Sharing the kinetic energy among the terms of the potential −2/√r + 4r³ + r⁶

In the continuum in three dimensions, H = −∇² + V(r) (ħ = 1, mass ½), with V(r) = −2/√r + 4r³ + r⁶. Bound the lowest level E for ℓ = 0, ℓ = 2 and ℓ = 4 by splitting H into three one-term problems. Errors, in brackets, are relative to the kinetic energy.

Bounds are rounded outwards (lower ones down, upper ones up), and the scaled levels ε are rounded down. Errors come from the printed numbers.

Give each term a share x of T = −∇². The lowest level of a sum is at least the sum of the lowest levels, which by scaling are 2^(4/3) ε/x^(1/3) for −2/√r, 4^(2/5) x^(3/5) ε for 4r³ and x^(3/4) ε for r⁶. Each ε is the level for coefficients of unit size. It depends on λ, where the centrifugal term is (λ² − ¼)/r². Validated node counts bound ε from below. The best shares make ⟨T⟩ equal in the pieces' own ground states. Next, λ²/r² can have its own shares y, so that a piece's kinetic part is proportional to x(−d²/dr² − 1/(4r²)) + yλ²/r², and its own λ is λ√(y/x). The best y make the pieces agree on ⟨1/r²⟩ too. Moments are uncertified, as is a piece's slack, which is its energy in the true state minus its lowest level. Errors are measured from the middle of the true level's interval.

For ℓ = 0, λ = 0.5, and the true level has 3.9876 < E < 3.9877, ⟨T⟩ ≈ 4.52 and ⟨1/r²⟩ ≈ 5.83. With ε = −0.438042, 3.45056 and 4.33859, equal shares give −1.592 + 3.108 + 1.903, or E ≥ 3.41 (13%), and ⟨T⟩ ≈ 1.59, 5.59 and 4.28. Shares 0.153, 0.574 and 0.273 give −2.064 + 4.306 + 1.639, or E ≥ 3.88 (2.4%), with ⟨T⟩ ≈ 4.50, 4.50 and 4.50, and ⟨1/r²⟩ ≈ 7.97, 5.67 and 5.12. With both kinds of share:
term | x | y | own λ | ε | level | ⟨1/r²⟩ | share of slack
−2/√r | 0.096 | 0.262 | 0.82601 | −0.369747 | −2.0348 | 5.90 | 66%
4r³ | 0.594 | 0.529 | 0.47185 | 3.37726 | 4.3019 | 5.91 | 6%
r⁶ | 0.31 | 0.209 | 0.41055 | 4.01147 | 1.6666 | 5.90 | 28%
This sums to E ≥ 3.933 (1.2%), so y removes 49% of the error. The radial function exp(−½(r/b)²) has ⟨H⟩ ≈ 1.5/b² − 2.04553/√b + 9.02703b³ + 13.125b⁶. At b = 0.572 that is 4.5846 − 2.7046 + 1.6894 + 0.4597, so E ≤ 4.030 (0.94%). The radial function exp(−½(r/b)^2.2) has ⟨H⟩ ≈ 1.75163/b² − 2.10748/√b + 7.09724b³ + 7.5671b⁶. At b = 0.622 that is 4.5275 − 2.6722 + 1.7079 + 0.4382, so E ≤ 4.002 (0.32%).

For ℓ = 2, λ = 2.5, and the true level has 16.4226 < E < 16.4227, ⟨T⟩ ≈ 12.4 and ⟨1/r²⟩ ≈ 1.35. With ε = −0.221506, 9.14901 and 13.3541, equal shares give −0.81 + 8.24 + 5.86, or E ≥ 13.2 (26%), and ⟨T⟩ ≈ 0.805, 14.8 and 13.2. Shares 0.043, 0.526 and 0.431 give −1.5932 + 10.8340 + 7.1035, or E ≥ 16.344 (0.63%), with ⟨T⟩ ≈ 12.4, 12.4 and 12.4, and ⟨1/r²⟩ ≈ 1.58, 1.37 and 1.29. With both kinds of share:
term | x | y | own λ | ε | level | ⟨1/r²⟩
−2/√r | 0.015 | 0.055 | 4.7871 | −0.15348 | −1.5682 | 1.35
4r³ | 0.48 | 0.546 | 2.6663 | 9.65809 | 10.8258 | 1.35
r⁶ | 0.505 | 0.399 | 2.2222 | 11.9262 | 7.1445 | 1.35
This sums to E ≥ 16.402 (0.17%), so y removes 74% of the error. The radial function r² exp(−½(r/b)^2.4) has ⟨H⟩ ≈ 5.17802/b² − 1.67697/√b + 16.017b³ + 24.6954b⁶. At b = 0.646 that is 12.4079 − 2.0865 + 4.3180 + 1.7948, so E ≤ 16.435 (0.10%).

For ℓ = 4, λ = 4.5, and the true level has 30.9097 < E < 30.9098, ⟨T⟩ ≈ 22.2 and ⟨1/r²⟩ ≈ 0.860. With ε = −0.159171, 15.5358 and 25.0415, equal shares give −0.578 + 13.992 + 10.985, or E ≥ 24.3 (30%), and ⟨T⟩ ≈ 0.578, 25.2 and 24.7. Shares 0.0217, 0.46 and 0.5183 give −1.4380 + 16.9751 + 15.2966, or E ≥ 30.833 (0.35%), with ⟨T⟩ ≈ 22.1, 22.1 and 22.1, and ⟨1/r²⟩ ≈ 0.959, 0.877 and 0.840. With both kinds of share:
term | x | y | own λ | ε | level | ⟨1/r²⟩
−2/√r | 0.0064 | 0.0255 | 8.9824 | −0.104631 | −1.4201 | 0.858
4r³ | 0.39 | 0.479 | 4.9871 | 17.1686 | 16.9902 | 0.860
r⁶ | 0.6036 | 0.4955 | 4.0772 | 22.3775 | 15.3240 | 0.860
This sums to E ≥ 30.894 (0.071%), so y removes 79% of the error. The radial function r⁴ exp(−½(r/b)^2.5) has ⟨H⟩ ≈ 9.48866/b² − 1.53051/√b + 24.291b³ + 48.9938b⁶. At b = 0.654 that is 22.1845 − 1.8925 + 6.7948 + 3.8336, so E ≤ 30.921 (0.051%).